Anticommutation bounds for the XY model in a field on a 10-site fragment of the body-centred cubic lattice

With Pauli matrices X, Y, Z on 10 sites, H is the sum of
4XᵢXⱼ + YᵢYⱼ on i–j = 1–4, 1–6, 2–4, 2–5, 2–6, 2–7, 3–5, 3–7, 4–8, 4–9, 5–9, 5–10, 6–8, 6–9, 7–9, 7–10
−2Zᵢ on every site
Bound its lowest eigenvalue E₀.

Bounds, including those on the stars' eigenvalues, are rounded outwards (lower ones down, upper ones up). Percentages come from the printed bounds.

The 42 terms alone give E₀ ≥ −16×4 − 16×1 − 10×2 = −100. If strings P anticommute in pairs, (Σ cP)² = Σ c². Split H into such groups, and add up their minima:
  4X₁X₄ + Y₁Y₆ − 2Z₁ ≥ −√21
  Y₁Y₄ + 4X₄X₉ − 2Z₄ ≥ −√21
  4X₁X₆ + Y₆Y₈ ≥ −√17
  4X₂X₄ + Y₂Y₅ − 2Z₂ ≥ −√21
  Y₂Y₄ + 4X₂X₇ ≥ −√17
  4X₂X₅ + Y₅Y₁₀ − 2Z₅ ≥ −√21
  4X₂X₆ + Y₆Y₉ − 2Z₆ ≥ −√21
  Y₂Y₆ + 4X₆X₉ ≥ −√17
  Y₂Y₇ + 4X₃X₇ − 2Z₇ ≥ −√21
  4X₃X₅ + Y₃Y₇ − 2Z₃ ≥ −√21
  Y₃Y₅ + 4X₅X₉ ≥ −√17
  4X₄X₈ + Y₄Y₉ ≥ −√17
  Y₄Y₈ + 4X₆X₈ − 2Z₈ ≥ −√21
  Y₅Y₉ + 4X₇X₉ − 2Z₉ ≥ −√21
  4X₅X₁₀ + Y₇Y₁₀ − 2Z₁₀ ≥ −√21
  Y₇Y₉ + 4X₇X₁₀ ≥ −√17
So E₀ ≥ −10×√21 − 6×√17 ≥ −70.565.

Halving some terms between two groups does better:
  4X₁X₄ + Y₁Y₆ − 2Z₁ ≥ −√21
  Y₁Y₄ + 4X₄X₈ − Z₄ ≥ −√18
  4X₁X₆ + Y₆Y₈ − Z₆ ≥ −√18
  4X₂X₄ + Y₄Y₉ − Z₄ ≥ −√18
  Y₂Y₄ + 4X₂X₇ − Z₂ ≥ −√18
  4X₂X₅ + Y₂Y₆ − Z₂ ≥ −√18
  Y₂Y₅ + 4X₅X₉ − Z₅ ≥ −√18
  4X₂X₆ + Y₆Y₉ − Z₆ ≥ −√18
  Y₂Y₇ + 4X₇X₉ − Z₇ ≥ −√18
  4X₃X₅ + Y₃Y₇ − 2Z₃ ≥ −√21
  Y₃Y₅ + 4X₅X₁₀ − Z₅ ≥ −√18
  4X₃X₇ + Y₇Y₁₀ − Z₇ ≥ −√18
  Y₄Y₈ + 4X₆X₈ − 2Z₈ ≥ −√21
  4X₄X₉ + Y₅Y₉ − Z₉ ≥ −√18
  Y₅Y₁₀ + 4X₇X₁₀ − 2Z₁₀ ≥ −√21
  4X₆X₉ + Y₇Y₉ − Z₉ ≥ −√18
So E₀ ≥ −4×√21 − 12×√18 ≥ −69.242.

Or split H into stars, each with the field on a site and half of each of its bonds. Their lowest eigenvalues are at least −4.583 for {1,3,8,10} and −8.328 for {2,4,5,6,7,9}, so E₀ ≥ −68.3.

From above, take a stabilizer state with X₁X₄ = X₁X₆ = X₂X₄ = X₂X₅ = X₂X₇ = X₃X₅ = X₄X₈ = X₄X₉ = X₅X₁₀ = −1. Then X₂X₆ = X₁X₄·X₁X₆·X₂X₄ = −1, X₃X₇ = X₂X₅·X₂X₇·X₃X₅ = −1, X₅X₉ = X₂X₄·X₂X₅·X₄X₉ = −1, X₆X₈ = X₁X₄·X₁X₆·X₄X₈ = −1, X₆X₉ = X₁X₄·X₁X₆·X₄X₉ = −1, X₇X₉ = X₂X₄·X₂X₇·X₄X₉ = −1 and X₇X₁₀ = X₂X₅·X₂X₇·X₅X₁₀ = −1. The other 26 terms average 0, as each anticommutes with one of these (Y₁Y₄ with X₁X₆, Y₁Y₆ with X₁X₄, Y₂Y₄ with X₁X₄, Y₂Y₅ with X₂X₄, Y₂Y₆ with X₁X₆, Y₂Y₇ with X₂X₄, Y₃Y₅ with X₂X₅, Y₃Y₇ with X₂X₇, …). So E₀ ≤ −16×4 = −64.

Diagonalization certifies −66.08968 ≤ E₀ ≤ −66.08967. Relative to that upper bound, the groups are 4.8% off, the stars 3.3% and the stabilizer state 3.2%. A moment bound minimizes ⟨H⟩ requiring only ⟨O†O⟩ ≥ 0, for O in the span of 1 and:
  the 30 single Paulis (30 moments after symmetry): E₀ ≥ −80.001, 21% off
  the 42 terms, knowing only which anticommute (Lovász): E₀ ≥ −68.935, 4.3% off
  the terms, with their true products (66 moments): E₀ ≥ −68.086, 3.0% off
  + all strings on a site or bond (170 moments, 0.4 s): E₀ ≥ −66.135, 0.069% off
  + products of touching terms (356 moments, 2 s): E₀ ≥ −66.0965, 0.010% off
  + products of any two terms (1248 moments, 190 s): E₀ ≥ −66.0897, <0.001% off

Uncertified means of each type of term:
term | Lovász | last relaxation | a ground state
XX | −0.928 | −0.968 | −0.968
YY | −0.232 | −0.049 | −0.049
Z | 0.290 | 0.166 | 0.166